Moment bounds for ions of spin 1/2 and 1 joined by a ligand at 150°

The cluster has five orbitals and seven electrons, with model parameters in eV:
- ion A: orbital d₁ at ε = −4; U = 8
- ligand L: orbitals x and y at ε = −6; U = 4, J = 1.2
- ion B: orbitals d₁ and d₂ at ε = −10; U = 8, J = 1
Each atom has Σ εᵢnᵢ + U Σ nᵢ↑nᵢ↓, plus Kanamori's (U − 5J/2)nᵢnⱼ − 2J Sᵢ·Sⱼ + J(c†ᵢ↑c†ᵢ↓cⱼ↓cⱼ↑ + h.c.) for each pair of its orbitals. The hopping −t Σσ (c†ᵢσ cⱼσ + h.c.) has t = 0.77 for A(d₁)–L(x); t = −0.77 for B(d₁)–L(x); t = 0.21 for A(d₁)–L(y) and B(d₁)–L(y).

E(S) is this finite model's lowest energy with total spin S, measured from −31 eV, the rounded minimum without hopping. Do high-degree operators on single atoms or bilinears between atoms give the better lower bound?

Bounds are rounded outwards (lower ones down, upper ones up). Gaps and percentages come from the printed numbers, and those marked ≤ are rounded up.

Writing n(s) for n electrons with spin s, the interacting atoms have these lowest energies at and near their fillings:
- A: 0(0) at 0; 1(1/2) at −4; 2(0) at 0
- L: 2(0) at −9.2; 2(1) at −11.6; 3(1/2) at −12; 4(0) at −12
- B: 1(1/2) at −10; 2(0) at −13; 2(1) at −15; 3(1/2) at −11

Without hopping, a lowest state has 1(1/2) on A, 4(0) on L and 2(1) on B, at −4 − 12 − 15. With it, numerical eigenvectors give E(1/2) ≤ −0.31233 and E(3/2) ≤ −0.29903. For certified lower bounds we minimize ⟨H⟩ over symmetric moments that make ⟨X†Y⟩ positive semidefinite for X and Y in one list for the whole cluster, in a state annihilated by Σnᵢ − 7, by the total Sᶻ − S and S⁺, and by operators that lead to an impossible sector. The list always has 1, c, c† and the bilinears within each atom.

One route adds the bilinears between atoms, which gives the D, Q and G conditions. The other makes each interacting atom's density matrix positive, and adds the spin-½ parts of its cubic operators c†cc and quintic ones c†c†ccc, with adjoints, in which just one orbital, a hopping one, appears an odd number of times. For example, with L's orbitals numbered in order, the commutator of c₁↑ with that atom's energy is −6c₁↑ + 4n₁↓c₁↑ + 0.4n₂↑c₁↑ + 1.6n₂↓c₁↑ − 1.2S⁻₂c₁↓ + 1.2c†₁↓c₂↓c₂↑. Spin dressing adds Sᶻc↑ + S⁻c↓, with an ion's spin and another atom's hopping electron.

constraints | moments for each S | seconds | E(1/2) ≥ | E(3/2) ≥ | gap/|E(1/2)|
atomic density matrices | 127, 127 | 0.2 | −0.512 | −0.29917 | 64%
those + cubic | 277, 277 | 0.6 | −0.3213 | −0.29906 | 2.9%
those + cubic + quintic | 549, 549 | 1.5 | −0.3204 | −0.29904 | 2.6%
DQG | 273, 273 | 0.4 | −0.31234 | −0.29904 | ≤0.01%
DQG + atomic density matrices | 285, 285 | 0.8 | −0.31234 | −0.29904 | ≤0.01%
both routes | 645, 645 | 3.2 | −0.31234 | −0.29904 | ≤0.01%
both + spin dressing | 847, 847 | 6.7 | −0.31234 | −0.29904 | ≤0.01%

For the doublet, which hopping takes down to −0.312 eV, DQG ends within 0.01 meV, while the atomic route leaves 8.07 meV. The trial states put the quartet 13.3 meV above the doublet, and the table proves at least 13.29 meV. These are some uncertified optimal moments for S = 1/2, each rounded on its own, where a hop is Σσ (c†c + h.c.).

mean of | first row | with cubic | DQG | last row | trial state, symmetrized
electrons in A(d₁) | 1.000 | 1.033 | 1.036 | 1.036 | 1.036
electrons in L(x) | 1.877 | 1.926 | 1.932 | 1.932 | 1.932
electrons in L(y) | 1.998 | 1.995 | 1.996 | 1.996 | 1.996
electrons in B(d₁) | 1.000 | 1.038 | 1.037 | 1.037 | 1.037
electrons in B(d₂) | 1.125 | 1.008 | 1.000 | 1.000 | 1.000
spin squared on A | 0.750 | 0.725 | 0.722 | 0.722 | 0.722
spin squared on B | 1.839 | 1.939 | 1.953 | 1.953 | 1.953
hop A(d₁)–L(x) | 0.653 | 0.397 | 0.374 | 0.374 | 0.374
hop A(d₁)–L(y) | 0.031 | 0.095 | 0.090 | 0.090 | 0.090
hop L(x)–B(d₁) | −0.649 | −0.391 | −0.373 | −0.373 | −0.373
hop L(y)–B(d₁) | 0.030 | 0.093 | 0.090 | 0.090 | 0.090
spin product of A and B | −0.878 | −0.938 | −0.944 | −0.944 | −0.944

Scaling every hopping changes the comparison as follows, leaving out S = 3/2 (within 1 meV throughout).

S | factor | E(S) ≤ | with cubic | gap | DQG | gap
1/2 | 0.25 | −0.019880 | −0.019923 | 0.22% | −0.019881 | ≤0.01%
1/2 | 0.5 | −0.079220 | −0.07987 | 0.82% | −0.079221 | ≤0.01%
1/2 | 2 | −1.19059 | −1.2718 | 6.8% | −1.19060 | ≤0.01%
1/2 | 4 | −4.15809 | −4.444 | 6.9% | −4.15811 | ≤0.01%